Casimir inequalities for a spin-(½, 1, ½, 2) Heisenberg strip with four sites, one square and four hexagons per cell

Each cell n ∈ ℤ has spins aₙ, bₙ, cₙ and dₙ of lengths ½, 1, ½ and 2 (ħ = 1), and

H = Σₙ [aₙ·bₙ + aₙ·dₙ + bₙ·cₙ + cₙ·dₙ + bₙ·aₙ₊₁ + dₙ·cₙ₊₁].

Bound the ground-state energy per cell, e, in exact rationals by adding angular momenta.

Bounds and percentage ranges are rounded outwards (lower ends down, upper ends up), but a fraction's decimal after ≈ is rounded to the nearest. The gap and percentages come from the printed bounds.

Averaged over n, let x = ⟨aₙ·bₙ⟩, y = ⟨aₙ·dₙ⟩, z = ⟨bₙ·cₙ⟩, u = ⟨cₙ·dₙ⟩, v = ⟨bₙ·aₙ₊₁⟩ and w = ⟨dₙ·cₙ₊₁⟩, so that e = x + y + z + u + v + w. A block here is two groups of spins, with one coupling inside each and one between them. The pairs in a group of total length A add up to [A(A + 1) − Σs(s + 1)]/2, and groups of lengths A ≥ B have a scalar product in [−B(A + 1), AB]. A block's lowest level is a linear inequality on the means, and a linear program combines these.

Single bonds give x ≥ −1, y ≥ −3/2, z ≥ −1, u ≥ −3/2, v ≥ −1 and w ≥ −3/2, so e ≥ −1 − 3/2 − 1 − 3/2 − 1 − 3/2 = −15/2 = −7.5.

Blocks of three spins:
- a₁·(b₁ + d₁) ≥ −½×(3 + 1), so x + y ≥ −2 (the last optimum had −5/2).
- a₂·(b₁ + b₂) ≥ −½×(2 + 1), so x + v ≥ −3/2 (was −2).
- a₂·(b₁ + d₂) ≥ −½×(3 + 1), so y + v ≥ −2 (was −5/2).
- c₁·(b₁ + d₁) ≥ −½×(3 + 1), so z + u ≥ −2 (was −5/2).
- c₂·(d₁ + b₂) ≥ −½×(3 + 1), so z + w ≥ −2 (was −5/2).
- c₂·(d₁ + d₂) ≥ −½×(4 + 1), so u + w ≥ −5/2 (was −3).
Then e = (1/2)(x + y) + (1/2)(x + v) + (1/2)(y + v) + (1/2)(z + u) + (1/2)(z + w) + (1/2)(u + w) ≥ −1 − 3/4 − 1 − 1 − 1 − 5/4 = −6. An optimal point is x = −3/4, y = −5/4, z = −3/4, u = −5/4, v = −3/4, w = −5/4.

Blocks of four spins:
- a₂·(b₁ + b₂ + d₂) ≥ −½×(4 + 1), so x + y + v ≥ −5/2 (was −11/4).
- c₂·(d₁ + b₂ + d₂) ≥ −½×(5 + 1), so z + u + w ≥ −3 (was −13/4).
Then e = (x + y + v) + (z + u + w) ≥ −5/2 − 3 = −11/2 = −5.5. An optimal point is x = −1, y = −1, z = −1/2, u = −1, v = −1/2, w = −3/2. Such blocks of five or six gain nothing in x, y, z, u, v and w alone.

All two-group blocks of up to six among seven consecutive spins (ordered a₁, b₁, c₁, d₁, a₂, …), with 24 unknowns, stay at −11/2.

From above, take products of blocks in which two groups at full length are coupled to their least total spin. The projection theorem gives the moments, and a bond between blocks has their product. Periods of 1 and 2 cells were searched.
- Single spins, repeated every cell: point a₁, c₁ up and b₁, d₁ down. Then x = −1/2, y = −1, z = −1/2, u = −1, v = −1/2 and w = −1, so e ≤ −9/2 = −4.5.
- Pairs: nothing lower was found.
- Up to five spins, repeated every cell: couple b₁ + d₁ (spin 3) with a₁ + c₁ (spin 1) to total spin 2, pointing up, so that, for example, ⟨a₁·b₁⟩ = −2/3, ⟨a₁·d₁⟩ = −4/3, ⟨bᶻ₁⟩ = 8/9, ⟨dᶻ₁⟩ = 16/9 and ⟨aᶻ₁⟩ = −1/3. Then x = −2/3, y = −4/3, z = −2/3, u = −4/3, v = −8/27 and w = −16/27, so e ≤ −44/9 ≈ −4.8889.

Numerically, locally translation-invariant density matrices on 8 spins certify e ≥ −5.450 (1 s for the best cluster tried), and a matrix-product state of bond dimension 32 certifies e ≤ −5.404 (1 s). The gap between the rational bounds −11/2 and −44/9 is 0.611, about 11% of |e| ≈ 5.404. By the numerical bounds, the rational lower bound's own error is 8 to 16% of that gap.

The matrix-product state has x = −0.616, y = −1.247, z = −0.587, u = −1.188, v = −0.596 and w = −1.170 (uncertified). Its excess over −11/2, which includes its own error, is the sum of each inequality's slack times its multiplier:

inequality | slack | multiplier | product
x + y + v ≥ −5/2 | 0.041 | 1 | 0.041
z + u + w ≥ −3 | 0.055 | 1 | 0.055

These products, from the rounded means, add up to 0.096.

With coupling J on the w bonds, e = x + y + z + u + v + Jw. The inequalities above give:

J | optimal x, y, z, u, v, w | e ≥
0 to 1 | −1, −1, −1, −1, −1/2, −1 | −9/2 − J
1 to 4 | −1, −1, −1/2, −1, −1/2, −3/2 | −4 − (3/2)J